Squares of differential operators for a quartic dispersion

(a) On the line, with p = −i d/dx, let H = p⁴ + (1/2)px²p + (1/2)p² + 4x². Enclose E₀, the infimum of ⟨H⟩.
(b) As in (a), with H = p⁴ + 2px²p + (1/2)p² + 4x².
(c) As in (a), with H = p⁴ + 6px²p + (1/2)p² + 4x².

Bounds are rounded outwards (lower ones down, upper ones up). Gaps and percentages come from the rounded numbers as printed.

(a) H is real, so take ψ real. Products are reduced by parts: ∫fψψ′ = −½∫f′ψ², ∫fψ′ψ″ = −½∫f′ψ′² and ∫fψψ″ = ∫(½f″ψ² − fψ′²).

The squares
  ‖ψ″ + (2/3)ψ‖² = ⟨p⁴ − (4/3)p² + 4/9⟩
  (1/2)‖xψ′‖² = ⟨(1/2)px²p⟩
  (11/6)‖ψ′ + (16/11)xψ‖² = ⟨(11/6)p² + (128/33)x² − 8/3⟩
  (4/33)‖xψ‖² = ⟨(4/33)x²⟩
add up to ⟨H − 20/9⟩, so E₀ ≥ 20/9 > 2.222.

Mixing xψ′ into the squares does better:
  ‖ψ″ + (11/16)xψ′ + (15/16)ψ‖² = ⟨p⁴ + (121/256)px²p − (41/16)p² + 15/64⟩
  (7/256)‖xψ′ + (11/7)ψ‖² = ⟨(7/256)px²p + 11/448⟩
  (49/16)‖ψ′ + (8/7)xψ‖² = ⟨(49/16)p² + 4x² − 7/2⟩
These add up to ⟨H − 363/112⟩, so E₀ ≥ 363/112 > 3.241.

The state e^(−x²/2) has ⟨p⁴⟩ = 3/4, ⟨px²p⟩ = 3/4, ⟨p²⟩ = 1/2 and ⟨x²⟩ = 1/2, so E₀ ≤ 3/4 + 3/8 + 1/4 + 2 = 27/8 = 3.375.

So 3.241 ≤ E₀ ≤ 3.375, a gap of 4.3% of the height above the least value of H's Weyl symbol (3.11). Numerically (uncertified) E₀ ≈ 3.3578. On the same scale the lower bounds 2.222 and 3.241 miss it by 37% and 3.8%, and the upper by 0.55%.

(b) The squares
  ‖ψ″ + (2/3)ψ‖² = ⟨p⁴ − (4/3)p² + 4/9⟩
  2‖xψ′‖² = ⟨2px²p⟩
  (11/6)‖ψ′ + (16/11)xψ‖² = ⟨(11/6)p² + (128/33)x² − 8/3⟩
  (4/33)‖xψ‖² = ⟨(4/33)x²⟩
add up to ⟨H − 20/9⟩, so E₀ ≥ 20/9 > 2.222.

Mixing xψ′ into the squares does better:
  ‖ψ″ + (7/5)xψ′ + (6/5)ψ‖² = ⟨p⁴ + (49/25)px²p − (19/5)p² − 6/25⟩
  (1/25)‖xψ′ + (1/2)ψ‖² = ⟨(1/25)px²p − 1/100⟩
  (43/10)‖ψ′ + (41/43)xψ‖² = ⟨(43/10)p² + (1681/430)x² − 41/10⟩
  (39/430)‖xψ‖² = ⟨(39/430)x²⟩
These add up to ⟨H − 87/20⟩, so E₀ ≥ 87/20 = 4.35.

The state e^(−x²/2) has ⟨p⁴⟩ = 3/4, ⟨px²p⟩ = 3/4, ⟨p²⟩ = 1/2 and ⟨x²⟩ = 1/2, so E₀ ≤ 3/4 + 3/2 + 1/4 + 2 = 9/2 = 4.5.

So 4.350 ≤ E₀ ≤ 4.500, a gap of 4.3% of the height above the least value of H's Weyl symbol (3.47). Numerically (uncertified) E₀ ≈ 4.4741. On the same scale the lower bounds 2.222 and 4.350 miss it by 65% and 3.6%, and the upper by 0.75%.

(c) The squares
  ‖ψ″ + (2/3)ψ‖² = ⟨p⁴ − (4/3)p² + 4/9⟩
  6‖xψ′‖² = ⟨6px²p⟩
  (11/6)‖ψ′ + (16/11)xψ‖² = ⟨(11/6)p² + (128/33)x² − 8/3⟩
  (4/33)‖xψ‖² = ⟨(4/33)x²⟩
add up to ⟨H − 20/9⟩, so E₀ ≥ 20/9 > 2.22.

Mixing xψ′ into the squares does better:
  ‖ψ″ + (12/5)xψ′ + (8/5)ψ‖² = ⟨p⁴ + (144/25)px²p − (28/5)p² − 32/25⟩
  (6/25)‖xψ′ + (2/3)ψ‖² = ⟨(6/25)px²p − 4/75⟩
  (61/10)‖ψ′ + (49/61)xψ‖² = ⟨(61/10)p² + (2401/610)x² − 49/10⟩
  (39/610)‖xψ‖² = ⟨(39/610)x²⟩
These add up to ⟨H − 187/30⟩, so E₀ ≥ 187/30 > 6.23.

The state e^(−x²/2) has ⟨p⁴⟩ = 3/4, ⟨px²p⟩ = 3/4, ⟨p²⟩ = 1/2 and ⟨x²⟩ = 1/2, so E₀ ≤ 3/4 + 9/2 + 1/4 + 2 = 15/2 = 7.5.

So 6.23 ≤ E₀ ≤ 7.50, a gap of 31% of the height above the least value of H's Weyl symbol (4.10). Numerically (uncertified) E₀ ≈ 7.100. On the same scale the lower bounds 2.22 and 6.23 miss it by 119% and 21%, and the upper by 9.8%.